Beyond T2 with three-electron density matrices: ClO₂⁺ with Cl–O at 1.7 Å, (8e, 7o)

The model geometry is C2v, with these bond lengths in Å: each Cl–O 1.43. Angle: O1–Cl–O2 121°. From there Cl–O1 and Cl–O2 are set to 1.7 Å, the pieces moving rigidly. H is the Coulomb Hamiltonian of 8 electrons in the 7 natural orbitals of a ¹A₁ CASSCF/cc-pVDZ solution, with 12 inner orbitals (7 a₁, 1 b₁, 4 b₂) kept full. This finite model is defined by its integrals in double precision, and its lower bounds say nothing about the continuum.

Orbitals (C2v labels; main atomic weights):
1 (b₁): π(Cl–O); Cl 3p 84%, O 2p 15%
2 (a₁): σ(Cl–O); Cl 3p 56%, O 2p 42%
3 (b₂): σ(Cl–O); O 2p 61%, Cl 3p 35%
4 (a₂): nonbonding π; O 2p 99%
5 (b₁): π*(Cl–O); O 2p 85%, Cl 3p 15%
6 (a₁): σ*(Cl–O); O 2p 56%, Cl 3p 31%
7 (b₂): σ*(Cl–O); Cl 3p 48%, O 2p 43%

The determinant Φ with occupations |2222000⟩ lies at −608.3837 hartree. E is H's lowest singlet eigenvalue, in millihartree (mEh) from there, and −E will be called the correlation energy. How much of the gap that the two-electron conditions leave do the four three-electron conditions close, and which of them matter?

Energy bounds are rounded outwards (lower ones down, upper ones up). The gaps and percentages that follow come from the printed numbers, except the last sentence's shares, which are rounded to add up to 100%.

⟨H⟩ is linear in the one- and two-electron density matrices (the moments), so its minimum under conditions that every state obeys is a lower bound, here certified in interval arithmetic. The minimizing moments are called the optimum. With annihilators a, occupations n = a†a and their total N, ⟨B†B⟩ ≥ 0 for any linear combination B of monomials aa (D), a†a† (Q) or a†a (G). For aaa (T1) or a†aa (T2), the three-electron terms cancel in ⟨B†B + BB†⟩ ≥ 0. The moments are spin-invariant, and obey the sum rules ⟨X(N − 8)⟩ = ⟨XS_z⟩ = 0 for X = 1 or a†a.

Full CI (136 ¹A₁ functions) gives a state Ψ with the leading weights |2222000⟩ 0.647, |2220200⟩ 0.248, |2112011⟩ 0.016, |2211110⟩ 0.014, |2110211⟩ 0.011, |2022020⟩ 0.0079. Ψ proves E ≤ −312.3944 and is numerically exact, so a lower bound's gap to that is its own slack. With two-electron moments alone:
conditions | E ≥ | gap | gap over −E | seconds
DQG | −330.30 | 17.9056 | 5.7% | 0.09
DQG+T1 | −320.78 | 8.3856 | 2.7% | 0.2
DQG+T1+T2 | −314.328 | 1.9336 | 0.62% | 0.8

T1 and T2 each ask only that a sum of two squares be positive. With three-electron moments as further unknowns, each square can be held positive alone: ⟨B†B⟩ ≥ 0 for B of type aaa (D3) and a†a†a† (Q3), which add up to T1, and a†aa (E3) and a†a†a (F3), which add up to T2. The sum rules, now also with X = a†a†aa, tie the 56 electron triples to the 28 pairs. The unknowns grow from 197 to 1,995, and the new conditions are matrices of these sizes, by spatial symmetry.
operators | a₁ | a₂ | b₁ | b₂
D3, Q3, spin 1/2 | 28 | 28 | 28 | 28
D3, Q3, spin 3/2 | 8 | 11 | 8 | 8
E3, F3, spin 1/2 | 86 | 85 | 86 | 86
E3, F3, spin 3/2 | 36 | 39 | 36 | 36

Each line below adds some of them to DQG+T1+T2. An eigenvalue is the least value of a condition's mean square over B with coefficients of norm 1, and the last column has those below −10⁻⁵ of the conditions left out, at the optimum found. That optimum is uncertified. Its three-electron moments do not enter ⟨H⟩ and need not be unique, so one violated inequality can sometimes be mended at no cost, even where the whole condition cannot.
added | E ≥ | gap over −E | share of the DQG+T1+T2 gap closed | seconds | eigenvalues
D3 and Q3 | −314.328 | 0.62% | 0% | 6.9 | E3 −0.013, F3 −0.016
E3 | −313.315 | 0.29% | 52% | 7.6 | Q3 −0.0026, F3 −0.0029
F3 | −312.5600 | 0.053% | 91% | 7.3 | D3 −0.00055, Q3 −0.00026, E3 −0.00099
E3 and F3 | −312.4739 | 0.025% | 96% | 9.8 | Q3 −0.00011
all four | −312.4650 | 0.023% | 96% | 11 | –

With D3 and Q3, the optimum violates F3, for example on orbitals 1 [π(Cl–O)], 2, 3 [σ(Cl–O)], 4 [nonbonding π], 5 [π*(Cl–O)] and 6, 7 [σ*(Cl–O)]. Take B₁ = a†₁↑a†₅↓a₄↓, B₂ = a†₂↑a†₄↑a₆↑ and B₃ = a†₃↓a†₄↑a₇↓.
rounded mean of | Ψ | optimum
B₁†B₁ = (1−n₁↑)n₄↓(1−n₅↓) = n₄↓ − n₁↑n₄↓ − n₄↓n₅↓ + n₁↑n₄↓n₅↓ | 0.0068 | 0.0069
B₂†B₂ = (1−n₂↑)(1−n₄↑)n₆↑ | 0.0081 | 0.0066
B₃†B₃ = (1−n₃↓)(1−n₄↑)n₇↓ | 0.0057 | 0.0028
B₁†B₂ = a†₄↓a₅↓a₁↑a†₂↑a†₄↑a₆↑ = a†₂↑a†₄↑a†₄↓a₆↑a₅↓a₁↑ | 0.0050 | 0.0068
B₁†B₃ = a†₄↓a₅↓a₁↑a†₃↓a†₄↑a₇↓ = a†₃↓a†₄↑a†₄↓a₇↓a₅↓a₁↑ | −0.0030 | −0.0037
B₂†B₃ = −(1−n₄↑)a†₃↓a†₆↑a₇↓a₂↑ | 0.0003 | 0.0016
For B = B₁ − B₂ + B₃, the last column gives ⟨B†B⟩ = 0.0069 + 0.0066 + 0.0028 − 2×0.0068 − 2×0.0037 − 2×0.0016 = −0.0079, against 0.0040 in Ψ. T2 lets this pass, because the optimum's ⟨BB†⟩ is about 1.7, which makes up for it. Imposing this 3×3 block alone gains next to nothing.

With E3, the optimum violates F3, for example on orbitals 2, 3 [σ(Cl–O)], 4 [nonbonding π] and 6, 7 [σ*(Cl–O)]. Take B₁ = a†₇↑a†₇↓a₄↓, B₂ = a†₆↑a†₆↓a₄↓, B₃ = a†₃↑a†₃↓a₄↓ and B₄ = a†₂↑a†₂↓a₄↓.
rounded mean of | Ψ | optimum
B₁†B₁ = n₄↓(1−n₇↑)(1−n₇↓) = n₄↓ − n₄↓n₇↑ − n₄↓n₇↓ + n₄↓n₇↑n₇↓ | 0.6779 | 0.6803
B₂†B₂ = n₄↓(1−n₆↑)(1−n₆↓) | 0.6632 | 0.6650
B₃†B₃ = (1−n₃↑)(1−n₃↓)n₄↓ | 0.0124 | 0.0117
B₄†B₄ = (1−n₂↑)(1−n₂↓)n₄↓ | 0.0108 | 0.0106
B₁†B₂ = n₄↓a†₆↑a†₆↓a₇↓a₇↑ | 0.0092 | 0.0095
B₁†B₃ = n₄↓a†₃↑a†₃↓a₇↓a₇↑ | −0.0582 | −0.0598
B₁†B₄ = n₄↓a†₂↑a†₂↓a₇↓a₇↑ | −0.0335 | −0.0337
B₂†B₃ = n₄↓a†₃↑a†₃↓a₆↓a₆↑ | −0.0648 | −0.0652
B₂†B₄ = n₄↓a†₂↑a†₂↓a₆↓a₆↑ | −0.0741 | −0.0768
B₃†B₄ = n₄↓a†₂↑a†₂↓a₃↓a₃↑ | 0.0100 | 0.0093
For B = B₁ + 2B₂ + 9B₃ + 9B₄, the last column gives ⟨B†B⟩ = 0.6803 + 4×0.6650 + 81×0.0117 + 81×0.0106 + 4×0.0095 − 18×0.0598 − 18×0.0337 − 36×0.0652 − 36×0.0768 + 162×0.0093 = −0.1038, against 0.2157 in Ψ. T2 lets this pass, because the optimum's ⟨BB†⟩ is about 40, which makes up for it. Imposing this 4×4 block alone gains next to nothing.

The optima can be compared with Ψ. In this selection, n with no arrow counts both spins, and S is an orbital's spin.
rounded mean of | Ψ | all four | DQG+T1+T2 | DQG
n₁ | 1.977 | 1.976 | 1.975 | 1.964
n₂ | 1.922 | 1.922 | 1.919 | 1.907
n₃ | 1.906 | 1.906 | 1.903 | 1.895
n₄ | 1.424 | 1.425 | 1.439 | 1.476
n₅ | 0.597 | 0.597 | 0.582 | 0.545
n₆ | 0.108 | 0.108 | 0.114 | 0.135
n₇ | 0.066 | 0.066 | 0.068 | 0.076
a†₅↑a†₅↓a₄↓a₄↑ | −0.430 | −0.430 | −0.425 | −0.424
a†₆↑a†₆↓a₂↓a₂↑ | −0.108 | −0.109 | −0.112 | −0.137
a†₆↑a†₆↓a₃↓a₃↑ | −0.102 | −0.102 | −0.103 | −0.100
S₆·S₇ | −0.021 | −0.021 | −0.022 | −0.016
S₂·S₃ | −0.021 | −0.021 | −0.021 | −0.011

So −312.4650 ≤ E ≤ −312.3944. The three-electron conditions divide the gap by about 1.9336/0.0706 = 27, for 14 times the run time. What is left is the sum of the certificate's squares in Ψ. In the one found, before rounding, F3 holds 65%, E3 holds 29% and Q3 holds 6%.